Bottom of the lowest band, from local energies, in a one-dimensional lattice without a centre of inversion

A particle in the infinite continuum has H = −∇² + V, where

V = −0.4 C₁ − 0.5 C₂ + 0.3 C₃ + 0.5 C₄
C₁ = cos 2x
C₂ = sin 2x
C₃ = cos 3x
C₄ = sin 3x

Here x is the position times the lattice's wave number b, and energies are in units of ħ²b²/2m. Bound the least energy E₀, which is measured from V's mean.

Bounds are rounded outwards (lower ones down, upper ones up). Percentages come from the printed numbers.

Term by term V ≥ −(0.4×1 + 0.5×1 + 0.3×1 + 0.5×1) = −1.7, and subdividing the cell proves V ≥ v = −1.22. To improve on E₀ ≥ −1.22, write H = (∇ + ∇S)†·(∇ + ∇S) + ε, with S real and periodic. Here ε = V + ∇²S − |∇S|² is the local energy of exp(−S). The first term is nonnegative and annihilates exp(−S), so min ε ≤ E₀ ≤ max ε (Barta).

Build S from C₁, C₂, C₃ and C₄. Each symmetrized wave C below has −∇²C = tC, so its coefficient in ∇Cᵢ·∇Cⱼ is that in CᵢCⱼ times (tᵢ + tⱼ − t)/2.

wave | t | size at most
C₁ | 4 | 1
C₂ | 4 | 1
C₃ | 9 | 1
C₄ | 9 | 1
C₅ = cos x | 1 | 1
C₆ = sin x | 1 | 1
C₇ = cos 4x | 16 | 1
C₈ = sin 4x | 16 | 1
C₉ = cos 5x | 25 | 1
C₁₀ = sin 5x | 25 | 1
C₁₁ = cos 6x | 36 | 1
C₁₂ = sin 6x | 36 | 1

C₁² = 1/2 + (1/2) C₇, so |∇C₁|² = 2 − 2 C₇
C₁C₂ = (1/2) C₈, so ∇C₁·∇C₂ = −2 C₈
C₁C₃ = (1/2) C₅ + (1/2) C₉, so ∇C₁·∇C₃ = 3 C₅ − 3 C₉
C₁C₄ = (1/2) C₆ + (1/2) C₁₀, so ∇C₁·∇C₄ = 3 C₆ − 3 C₁₀
C₂² = 1/2 − (1/2) C₇, so |∇C₂|² = 2 + 2 C₇
C₂C₃ = −(1/2) C₆ + (1/2) C₁₀, so ∇C₂·∇C₃ = −3 C₆ − 3 C₁₀
C₂C₄ = (1/2) C₅ − (1/2) C₉, so ∇C₂·∇C₄ = 3 C₅ + 3 C₉
C₃² = 1/2 + (1/2) C₁₁, so |∇C₃|² = 9/2 − (9/2) C₁₁
C₃C₄ = (1/2) C₁₂, so ∇C₃·∇C₄ = −(9/2) C₁₂
C₄² = 1/2 − (1/2) C₁₁, so |∇C₄|² = 9/2 + (9/2) C₁₁

For S = s₁C₁ + s₂C₂ + s₃C₃ + s₄C₄, ε has mean −2 s₁² − 2 s₂² − 4.5 s₃² − 4.5 s₄², and its terms include C₁ times −0.4 − 4 s₁, C₂ times −0.5 − 4 s₂, C₃ times 0.3 − 9 s₃ and C₄ times 0.5 − 9 s₄.

The coefficients −0.1, −0.125, 1/30 and 1/18 would make ∇²S cancel V. Tuned for a term-by-term estimate, S = −0.1 C₁ − 0.12 C₂ + 0.033 C₃ + 0.055 C₄ gives
ε = −0.067313 − 0.02 C₂ + 0.003 C₃ + 0.005 C₄ + 0.0594 C₅ + 0.00924 C₆ − 0.0088 C₇ + 0.048 C₈ + 0.0198 C₉ − 0.05676 C₁₀ − 0.008712 C₁₁ + 0.016335 C₁₂.
The waves add up to at most 0.25505 in size, so E₀ ≥ −0.3224.

Tuned for the true minimum, S = −0.098 C₁ − 0.12 C₂ + 0.03 C₃ + 0.046 C₄ gives
ε = −0.06158 − 0.008 C₁ − 0.02 C₂ + 0.03 C₃ + 0.086 C₄ + 0.05076 C₅ + 0.005448 C₆ − 0.009592 C₇ + 0.04704 C₈ + 0.01548 C₉ − 0.048648 C₁₀ − 0.005472 C₁₁ + 0.01242 C₁₂.
At x = π/2, ε ≈ −0.1869, and subdivision proves −0.1950 ≤ ε ≤ 0.085 everywhere.

Since min ε is concave in S, it can be maximized numerically, and then proved by subdivision. The listed waves join S in order of their terms' sizes in the last ε above. The shortfall is measured from the upper end of −0.0722906 ≤ E₀ ≤ −0.0722905, which Ritz's method and a Schur complement give in 53 fully symmetric functions (the ground state is positive, so it has that symmetry).

waves in S | rounded coefficients of C₁, C₂, C₃, C₄ | E₀ ≥ | relative shortfall | time
C₁, C₂, C₃ and C₄ | −0.098, −0.12, 0.030, 0.046 | −0.1943 | 169% | 17 ms
+ C₅, C₁₀ | −0.10, −0.12, 0.030, 0.049 | −0.1394 | 93% | 15 ms
+ C₈, C₉, C₁₂ | −0.098, −0.13, 0.033, 0.053 | −0.0912 | 26% | 18 ms
+ C₆, C₇, C₁₁ | −0.10, −0.12, 0.032, 0.052 | −0.0790 | 9.3% | 27 ms
+ 12 more from the previous row's ε | −0.10, −0.13, 0.032, 0.052 | −0.072304 | 0.019% | 59 ms

Second-order perturbation theory gives −0.4²×(1/2)/4 − 0.5²×(1/2)/4 − 0.3²×(1/2)/9 − 0.5²×(1/2)/9 ≈ −0.07014, which is provably too high, by about 3.0% of |E₀|.

Scale V by λ, and compare the first row's bound and relative shortfall with those of the Schur complement on the 7 functions of least t, which lowers λV among the rest to a floor proved afresh for each λ. Barta's bounds use the unrounded coefficients.

λ | E₀ at most | floor of λV | rounded coefficients in S | Barta | Schur
0.25 | −0.004389819 | −0.304 | −0.025, −0.031, 0.0083, 0.013 | −0.01309 (198%) | −0.004389832 (0.00030%)
1 | −0.0722905 | −1.22 | −0.098, −0.12, 0.030, 0.046 | −0.1943 (169%) | −0.072310 (0.027%)
4 | −1.461 | −4.86 | −0.33, −0.36, 0.068, 0.11 | −1.96 (34%) | −1.496 (2.4%)
16 | −12.03 | −19.5 | −0.94, −0.90, 0.091, 0.19 | −12.56 (4.4%) | −14.2 (18%)

Barta's bound is the higher only at λ = 16.